Three strictly correlated electrons in a dot of 16 squares

In the continuous plane, the density ρ is constant on unit squares, listed with their lowest corners: A (0,0) 0.2, B (1,0) 0.3, C (1,1) 0.2, D (2,1) 0.25, E (3,1) 0.35, F (1,2) 0.1, G (2,2) 0.15, H (3,2) 0.25, J (4,2) 0.3, K (1,3) 0.1, L (2,3) 0.1, M (3,3) 0.15, P (4,3) 0.2, Q (2,4) 0.1, R (3,4) 0.1, Y (4,4) 0.15. Pairs at distance d repel with w = 1/d. V is the least mean repulsion of any plan, a joint distribution of the 3 positions with density ρ.

Bounds on V are rounded outwards (lower ones down, upper ones up). Gaps come from the printed numbers.

With ∫rρ = (8.55, 6.95) and ∫r²ρ = 50.20, the mean d² of a pair is at most about (50.20 − 121.41/3) = 9.73, which would need a fixed centre of mass. As w is falling and convex in d², V ≥ 0.961.

A plan on cell centres becomes a continuous one, with the same distances, when all particles slide together across their cells. This one gives V ≤ 1.147:
probability | cells | d² | repulsion, rounded
0.05 | ADP | 5, 25, 8 | 0.447 + 0.200 + 0.354 = 1.001
0.15 | AEM | 10, 18, 4 | 0.316 + 0.236 + 0.500 = 1.052
0.1 | BGJ | 5, 13, 4 | 0.447 + 0.277 + 0.500 = 1.224
0.05 | BGP | 5, 18, 5 | 0.447 + 0.236 + 0.447 = 1.130
0.1 | BHQ | 8, 17, 5 | 0.354 + 0.243 + 0.447 = 1.044
0.05 | BHY | 8, 25, 5 | 0.354 + 0.200 + 0.447 = 1.001
0.1 | CER | 4, 13, 9 | 0.500 + 0.277 + 0.333 = 1.110
0.1 | CHY | 5, 18, 5 | 0.447 + 0.236 + 0.447 = 1.130
0.1 | DJK | 5, 5, 10 | 0.447 + 0.447 + 0.316 = 1.210
0.1 | DJL | 5, 4, 5 | 0.447 + 0.500 + 0.447 = 1.394
0.1 | EFP | 5, 5, 10 | 0.447 + 0.447 + 0.316 = 1.210

For a lower bound, take any plan and round each coordinate up or down at random, independently and without bias, to a mesh of spacing h. That adds a variance of h²/6 on average, so if w″ ≤ κ the repulsion rises by at most κh²/6 for each pair and axis, or κh² in all. Lowering 1/d to (3c² − d²)/(2c³) for d < c makes κ = 2/c³. Whatever the plan, each cell's weight goes equally to its corners, giving node occupations m. So for any potential u on the nodes, the rounded plan costs at least the mesh bound, Σmu + min(repulsion − Σu), minimized over all their configurations. For h = 1 and c = 2.7, with an optimal u rounded:
y = 0, x = 0, 1, 2: m = 0.05, 0.125, 0.075; u = 0, 0.097, 0.178
y = 1, x = 0, 1, 2, 3, 4: m = 0.05, 0.175, 0.1875, 0.15, 0.0875; u = 0.062, 0.212, 0.34, 0.382, 0.307
y = 2, x = 1, 2, 3, 4, 5: m = 0.075, 0.175, 0.25, 0.225, 0.075; u = 0.246, 0.419, 0.484, 0.402, 0.232
y = 3, x = 1, 2, 3, 4, 5: m = 0.05, 0.1125, 0.1625, 0.225, 0.125; u = 0.231, 0.38, 0.447, 0.386, 0.232
y = 4, x = 1, 2, 3, 4, 5: m = 0.025, 0.075, 0.1125, 0.15, 0.0875; u = 0.142, 0.242, 0.295, 0.261, 0.146
y = 5, x = 2, 3, 4, 5: m = 0.025, 0.05, 0.0625, 0.0375; u = 0.101, 0.129, 0.109, 0.028
Rounded down, Σmu is 0.9006 and the minimum is 0.1110, with particles at (3, 2), (3, 2) and (4, 5).

Finer meshes, with upper bounds from sliding plans across cells of side h (the best of which stands for V in gap/V), give
h | nodes | c | mesh bound | κh², rounded up | V ≥ | V ≤ | gap/V | time
1 | 27 | 2.7 | 1.011 | 0.102 | 0.909 | 1.147 | 22% | 0.03 s
1/2 | 85 | 2.4 | 1.061 | 0.037 | 1.024 | 1.108 | 7.6% | 0.1 s
1/3 | 175 | 2.3 | 1.073 | 0.019 | 1.054 | 1.102 | 4.4% | 0.6 s
1/4 | 297 | 2.2 | 1.0821 | 0.0118 | 1.0703 | 1.0982 | 2.5% | 2 s

Averages over the finest plan (uncertified):
one electron in | the others' centre | nearest neighbour
A, around (0.5, 0.5) | (3.4, 2.6) | 2.9
B, around (1.5, 0.5) | (3.6, 2.9) | 2.7
C, around (1.5, 1.5) | (3.7, 3.1) | 2.3
D, around (2.5, 1.5) | (2.9, 2.9) | 2.2
E, around (3.5, 1.5) | (2.5, 2.7) | 2.2
F, around (1.5, 2.5) | (3.8, 2.5) | 2.3
G, around (2.5, 2.5) | (3.1, 1.7) | 2.2
H, around (3.5, 2.5) | (2.7, 2.6) | 2.3
J, around (4.5, 2.5) | (2.1, 2.1) | 2.3
K, around (1.5, 3.5) | (3.4, 2.0) | 2.5
L, around (2.5, 3.5) | (3.0, 1.5) | 2.3
M, around (3.5, 3.5) | (2.1, 1.3) | 2.2
P, around (4.5, 3.5) | (2.1, 1.6) | 2.4
Q, around (2.5, 4.5) | (3.1, 1.9) | 2.7
R, around (3.5, 4.5) | (2.6, 1.7) | 2.6
Y, around (4.5, 4.5) | (2.5, 1.7) | 2.6